Choosing moments to bound the energy of isobenzofuran in the Pariser–Parr–Pople model

The molecule is C₈H₆O, with the SMILES c1ccc2cocc2c1. Its nine heavy atoms, numbered in that order, have one π orbital each, and the 10 bonds are 1–2–…–9, 1–9 and 4–8. The Hamiltonian is H = −t Σ hᵢⱼ + Σ εᵢnᵢ + U Σ nᵢ↑nᵢ↓ + Σ Vᵢⱼ(nᵢ − zᵢ)(nⱼ − zⱼ), where hᵢⱼ = Σσ (c†ᵢσ cⱼσ + h.c.) hops along a bond. Here t = 2.4 eV and U = 11.26 eV. The site energy εᵢ is −12 eV on oxygen 6, and 0 elsewhere. The core charge zᵢ is 2 on atom 6, and 1 elsewhere. The geometry is idealized as flat, with bonds of 1.4 Å and regular rings. The last sum has each pair of atoms once. At r Å apart, Vᵢⱼ is Ohno's form U/√(1 + (Ur/14.4)²) rounded to 0.01 eV, which at the shortest distances gives 7.59 eV at 1.40 Å, 5.54 eV at 2.265 Å and 5.25 eV at 2.425 Å.

E₀ is the lowest energy of this finite lattice model with 10 π electrons. Which of 10 families of constraints raise a lower bound on it most?

Bounds are rounded outwards (lower ones down, upper ones up), and in the table of candidates, shares between 1.5% and 2% are rounded down. Unless stated otherwise, gaps and percentages come from the printed numbers.

The Hückel levels are −12.932, −5.140, −2.964, −2.864, −0.708, 1.196, 3.040, 3.108 and 5.264 eV, so 10 free electrons close a shell below a gap of 1.904 eV, at a total of −49.22 eV. With the interaction, the best determinant found gives E₀ ≤ −31.522 eV, and a Lanczos vector of spin 0 over 15,876 determinants gives E₀ ≤ −32.718 eV. Their difference, 1.196 eV, serves as the correlation energy.

A ground state makes the matrix ⟨A†B⟩ positive semidefinite for A, B in any list of operators, and has ⟨A†(Σnᵢ − 10)⟩ = 0, so the least ⟨H⟩ under these conditions is a lower bound. The first list has 1, cᵢσ, nᵢ, nᵢ↑nᵢ↓, cᵢ↑cᵢ↓, the spins Sᵢ and their adjoints. Averaging over spin rotations and the symmetry (1↔2, 3↔9, 4↔8, 5↔7) leaves 146 unknown moments, and the bound is −39.696 eV. No state has the optimal moments found. They make atom 1 empty, single and double with probabilities p₀ = 0.000, p₁ = 0.989 and p₂ = 0.011, for which Cauchy–Schwarz limits √(⟨h₁₂⟩² + ⟨h₁₉⟩²) to √(8p₁)(√p₀ + √p₂) = 0.30, yet they have √(1.160² + 1.492²) = 1.89.

At atom 4 the equations of motion are
  [c₄↑, H] = −2.4c₃↑ − 2.4c₅↑ − 2.4c₈↑ + 11.26n₄↓c₄↑ + φc₄↑,
  [n₄↓c₄↑, H] = 11.26n₄↓c₄↑ + φn₄↓c₄↑ − 2.4(n₄↓c₃↑ − S⁻₄c₃↓ + c†₃↓c₄↑c₄↓) − 2.4(n₄↓c₅↑ − S⁻₄c₅↓ + c†₅↓c₄↑c₄↓) − 2.4(n₄↓c₈↑ − S⁻₄c₈↓ + c†₈↓c₄↑c₄↓),
where φ = 7.59(n₃ − 1) + 7.59(n₅ − 1) + 7.59(n₈ − 1) + 5.54(n₆ − 2) + … is the potential of the other atoms.
They suggest some of these 10 candidates, each taken together with adjoints, spin-rotated images and i ↔ j:
- Hubbard operators: nᵢ↓cᵢ↑ on the 9 atoms
- bond hops: c†ᵢσ cⱼσ′ on the 10 bonds
- bond pairs: cᵢσ cⱼσ′ on the 10 bonds
- spin-dressed electrons: Sᶻᵢcⱼ↑ + S⁻ᵢcⱼ↓ on the 10 bonds
- pair-dressed holes: c†ⱼ↓cᵢ↑cᵢ↓ on the 10 bonds
- exchange operators: Sᵢ·Sⱼ on the 10 bonds
- spin twists: Sᵢ×Sⱼ on the 10 bonds
- distant spin dressings: Sᶻᵢcₖ↑ + S⁻ᵢcₖ↓ on the 13 pairs i, k two bonds apart
- two-site density matrices: ρ ⪰ 0 on the 10 bonds
- three-site density matrices: ρ ⪰ 0 on the 13 connected triples

Each round tries every candidate left. The table gives the share of the remaining gap that it closes, and the best is kept. A row ends when its family is kept. We stop after six rounds. Figures for sets whose bounds aren't printed use unrounded values.

candidate | round 1 | round 2 | round 3 | round 4 | round 5 | round 6
Hubbard operators | 46% | 15% | 20% | 6% | 9% | 12%
bond hops | 78%
bond pairs | 25% | 12% | 14% | 2% | 1% | 1%
spin-dressed electrons | 0% | 17% | 36%
pair-dressed holes | 23% | 8% | 8% | 12%
exchange operators | 0% | 2% | 4% | 3% | 3% | 4%
spin twists | 0% | <0.1% | 15% | 4% | 2% | 1.5%
distant spin dressings | 0% | 4% | 17% | 9% | 10%
two-site density matrices | 18% | 0.4% | 0% | 0% | 0% | 0%
three-site density matrices | 54% | 23%

round | added | moments | largest block | seconds for the kept set | E₀ ≥ | gap/correlation energy
1 | bond hops | 357 | 20 | 0.4 | −34.278 | 130%
2 | three-site density matrices | 773 | 20 | 1.3 | −33.914 | 100%
3 | spin-dressed electrons | 884 | 20 | 1.8 | −33.481 | 64%
4 | pair-dressed holes | 1123 | 25 | 2.6 | −33.391 | 56%
5 | distant spin dressings | 1669 | 38 | 6.3 | −33.323 | 51%
6 | Hubbard operators | 1828 | 43 | 8.4 | −33.253 | 45%

The spin-dressed electrons work together with the bond hops: they raise the bound by under 0.001 eV in round 1, but by 0.258 eV in round 2. Once the bond hops are in, the gain from three-site density matrices falls from 3.769 eV to 0.364 eV. Leaving one family out of the final set multiplies its gap by 3.0 (bond hops), 1.27 (three-site density matrices), 1.39 (spin-dressed electrons), 1.22 (pair-dressed holes), 1.15 (distant spin dressings) and 1.13 (Hubbard operators).

Here are some uncertified moments of the optima found, beside the symmetry-averaged trial state's. Some spin correlations are left out.

moment | round 1 | round 2 | round 6 | trial state
⟨n₁⟩ | 1.016 | 1.019 | 1.018 | 1.017
⟨n₃⟩ | 1.016 | 1.024 | 1.010 | 1.005
⟨n₄⟩ | 1.030 | 1.026 | 1.034 | 1.037
⟨n₅⟩ | 1.133 | 1.129 | 1.140 | 1.141
⟨n₆⟩ | 1.609 | 1.604 | 1.597 | 1.601
⟨n₁↑n₁↓⟩ | 0.185 | 0.173 | 0.197 | 0.206
⟨n₃↑n₃↓⟩ | 0.177 | 0.173 | 0.189 | 0.194
⟨n₄↑n₄↓⟩ | 0.201 | 0.206 | 0.233 | 0.236
⟨n₅↑n₅↓⟩ | 0.230 | 0.238 | 0.257 | 0.267
⟨n₆↑n₆↓⟩ | 0.630 | 0.627 | 0.623 | 0.629
⟨h₁₂⟩ | 1.168 | 1.097 | 1.070 | 1.060
⟨h₁₉⟩ | 1.377 | 1.392 | 1.439 | 1.478
⟨h₃₄⟩ | 1.085 | 1.048 | 0.986 | 0.943
⟨h₄₅⟩ | 1.237 | 1.245 | 1.221 | 1.236
⟨h₄₈⟩ | 1.030 | 1.075 | 1.004 | 0.992
⟨S₁·S₂⟩ | – | −0.222 | −0.177 | −0.157
⟨S₁·S₉⟩ | – | −0.333 | −0.309 | −0.303
⟨S₃·S₄⟩ | – | −0.196 | −0.141 | −0.120
⟨S₄·S₅⟩ | – | −0.252 | −0.208 | −0.204

The mean occupations per one-electron orbital, each rounded on its own, are:

level | round 1 | round 2 | round 6 | trial state
−12.932 | 1.881 | 1.882 | 1.878 | 1.882
−5.140 | 1.974 | 1.966 | 1.980 | 1.980
−2.964 | 1.987 | 1.988 | 1.950 | 1.948
−2.864 | 1.983 | 1.975 | 1.957 | 1.950
−0.708 | 1.983 | 1.942 | 1.850 | 1.894
1.196 | 0.120 | 0.161 | 0.242 | 0.190
3.040 | 0.046 | 0.051 | 0.068 | 0.080
3.108 | 0.005 | 0.007 | 0.056 | 0.056
5.264 | 0.020 | 0.027 | 0.019 | 0.020

With the multipliers checked in interval arithmetic, the families kept give −33.253 ≤ E₀ ≤ −32.718 eV.